An expectation value from energy bounds for a quartic potential in two dimensions

(a) A particle in two dimensions has H = −∇² + V with V = r⁴ (ħ²/2m = 1). E₀ is its lowest energy. Enclose ⟨r⟩₀, the average in the eigenstate of energy E₀.
(b) E₀ is its lowest energy with angular momentum ℓ = 1. The rest is as in (a).

Bounds are rounded outwards (lower ones down, upper ones up). Gaps and percentages come from the rounded numbers as printed.

(a) The ground state has no node, so work among radial states. Here ∇²ψ = ψ″ + ψ′/r, with weight r.

If H + λO ≥ e, then E₀ + λ⟨O⟩₀ ≥ e. With an upper bound on E₀, each sign of λ bounds ⟨O⟩₀ from one side. Here O = r. Take ψ = (1 + 2r²/3)φ with φ = e^(−7r²/6), so that ψ′/φ = −14r³/9 − r. Averaging over the normalized φ², ⟨rⁿ⁺²⟩/⟨rⁿ⟩ = 3(n + 2)/14, so ⟨r²⟩ = 3/7, ⟨r⁴⟩ = 18/49, ⟨r⁶⟩ = 162/343 and ⟨r⁸⟩ = 1944/2401. Then
  norm = ⟨4r⁴/9 + 4r²/3 + 1⟩ = 8/49 + 4/7 + 1 = 85/49
  kinetic = ⟨196r⁶/81 + 28r⁴/9 + r²⟩ = 8/7 + 8/7 + 3/7 = 19/7
  potential = ⟨4r⁸/9 + 4r⁶/3 + r⁴⟩ = 864/2401 + 216/343 + 18/49 = 3258/2401
and E₀ ≤ (19/7 + 3258/2401)/(85/49) = 115/49 < 2.347.

For real W(r), integrating ‖ψ′ + Wψ‖² by parts gives H = A†A + U, with A = d/dr + W and U = V + div W − W², where div W = W′ + W/r (it is enough to treat ψ that vanish near r = 0). As A†A ≥ 0, H ≥ inf U, and a number lies under U if the difference can be written with no negative term.

With λ = 2, V becomes r⁴ + 2r. For W = 7r²/25 + 34r/25 + 1/10,
  div W = 21r/25 + 68/25 + 1/(10r) and W² = 49r⁴/625 + 476r³/625 + 1191r²/625 + 34r/125 + 1/100
  U = 576r⁴/625 − 476r³/625 − 1191r²/625 + 321r/125 + 271/100 + 1/(10r)
  r(U − 9737/2700) = 576r⁵/625 − 476r⁴/625 − 1191r³/625 + 321r²/125 − 121r/135 + 1/10 = (r − 1/4)²[(r − 1)²(576r/625 + 153/100) + 31r²/2500 + 31r/1250] + 217r/270000 + 7/1600 ≥ 0
so H + 2O ≥ 9737/2700 > 3.606. Hence ⟨O⟩₀ ≥ (9737/2700 − 115/49)/2 > 0.629.

With λ = −2, V becomes r⁴ − 2r. For W = 4r²/5 + 3r/8,
  div W = 12r/5 + 3/4 and W² = 16r⁴/25 + 3r³/5 + 9r²/64
  U = 9r⁴/25 − 3r³/5 − 9r²/64 + 2r/5 + 3/4
  U − 1479/2048 = 9r⁴/25 − 3r³/5 − 9r²/64 + 2r/5 + 57/2048 = (r − 5/4)²(9r²/25 + 3r/10 + 13/1600) + (31/800)(r − 5/8)² ≥ 0
so H − 2O ≥ 1479/2048 > 0.722. Hence ⟨O⟩₀ ≤ (1479/2048 − 115/49)/(−2) < 0.813.

So 0.629 ≤ ⟨r⟩₀ ≤ 0.813, a gap of 52% of the observable's standard deviation (0.357). Numerically (uncertified) ⟨r⟩₀ ≈ 0.7237. On the same scale the lower bound misses it by 27%, and the upper by 25%.

(b) Writing ψ = re^(iθ)f(r) makes f a radial function in 4 dimensions, with ∇²f = f″ + 3f′/r and weight r³.

Take f = (1 + 3r²/4)φ with φ = e^(−5r²/4), so that f′/φ = −15r³/8 − r. Averaging over the normalized φ², ⟨rⁿ⁺²⟩/⟨rⁿ⟩ = (n + 4)/5, so ⟨r²⟩ = 4/5, ⟨r⁴⟩ = 24/25, ⟨r⁶⟩ = 192/125 and ⟨r⁸⟩ = 384/125. Then
  norm = ⟨9r⁴/16 + 3r²/2 + 1⟩ = 27/50 + 6/5 + 1 = 137/50
  kinetic = ⟨225r⁶/64 + 15r⁴/4 + r²⟩ = 27/5 + 18/5 + 4/5 = 49/5
  potential = ⟨9r⁸/16 + 3r⁶/2 + r⁴⟩ = 216/125 + 288/125 + 24/25 = 624/125
and E₀ ≤ (49/5 + 624/125)/(137/50) = 3698/685 < 5.399. That decimal is used below.

For real W(r), integrating ‖f′ + Wf‖² by parts gives H = A†A + U, with A = d/dr + W and U = V + div W − W², where div W = W′ + 3W/r (it is enough to treat f that vanish near r = 0).

With λ = 2, V becomes r⁴ + 2r. For W = 3r²/5 + r + 27/100,
  div W = 3r + 4 + 81/(100r) and W² = 9r⁴/25 + 6r³/5 + 331r²/250 + 27r/50 + 729/10000
  U = 16r⁴/25 − 6r³/5 − 331r²/250 + 223r/50 + 39271/10000 + 81/(100r)
  r(U − 729/100) = 16r⁵/25 − 6r⁴/5 − 331r³/250 + 223r²/50 − 33629r/10000 + 81/100 = (r − 5/4)²[(16/25)r(r − 2/3)² + (94/75)(r − 77/120)² + 1273/540000] + 33r²/5000 + 37r/20000 ≥ 0
so H + 2O ≥ 729/100 = 7.29. Hence ⟨O⟩₀ ≥ (729/100 − 5.399)/2 = 1891/2000 > 0.945.

With λ = −2, V becomes r⁴ − 2r. For W = 49r²/50 + 11/25,
  div W = 49r/10 + 33/(25r) and W² = 2401r⁴/2500 + 539r²/625 + 121/625
  U = 99r⁴/2500 − 539r²/625 + 29r/10 − 121/625 + 33/(25r)
  r(U − 1998/625) = 99r⁵/2500 − 539r³/625 + 29r²/10 − 2119r/625 + 33/25 = (r − 1)²[(r − 2)²(99r/2500 + 297/1250) + 26r/625 + 231/625] + 17r³/2500 ≥ 0
so H − 2O ≥ 1998/625 > 3.196. Hence ⟨O⟩₀ ≤ (1998/625 − 5.399)/(−2) = 11011/10000 < 1.102.

So 0.945 ≤ ⟨r⟩₀ ≤ 1.102, a gap of 46% of the observable's standard deviation (0.340). Numerically (uncertified) ⟨r⟩₀ ≈ 1.0054. On the same scale the lower bound misses it by 18%, and the upper by 28%.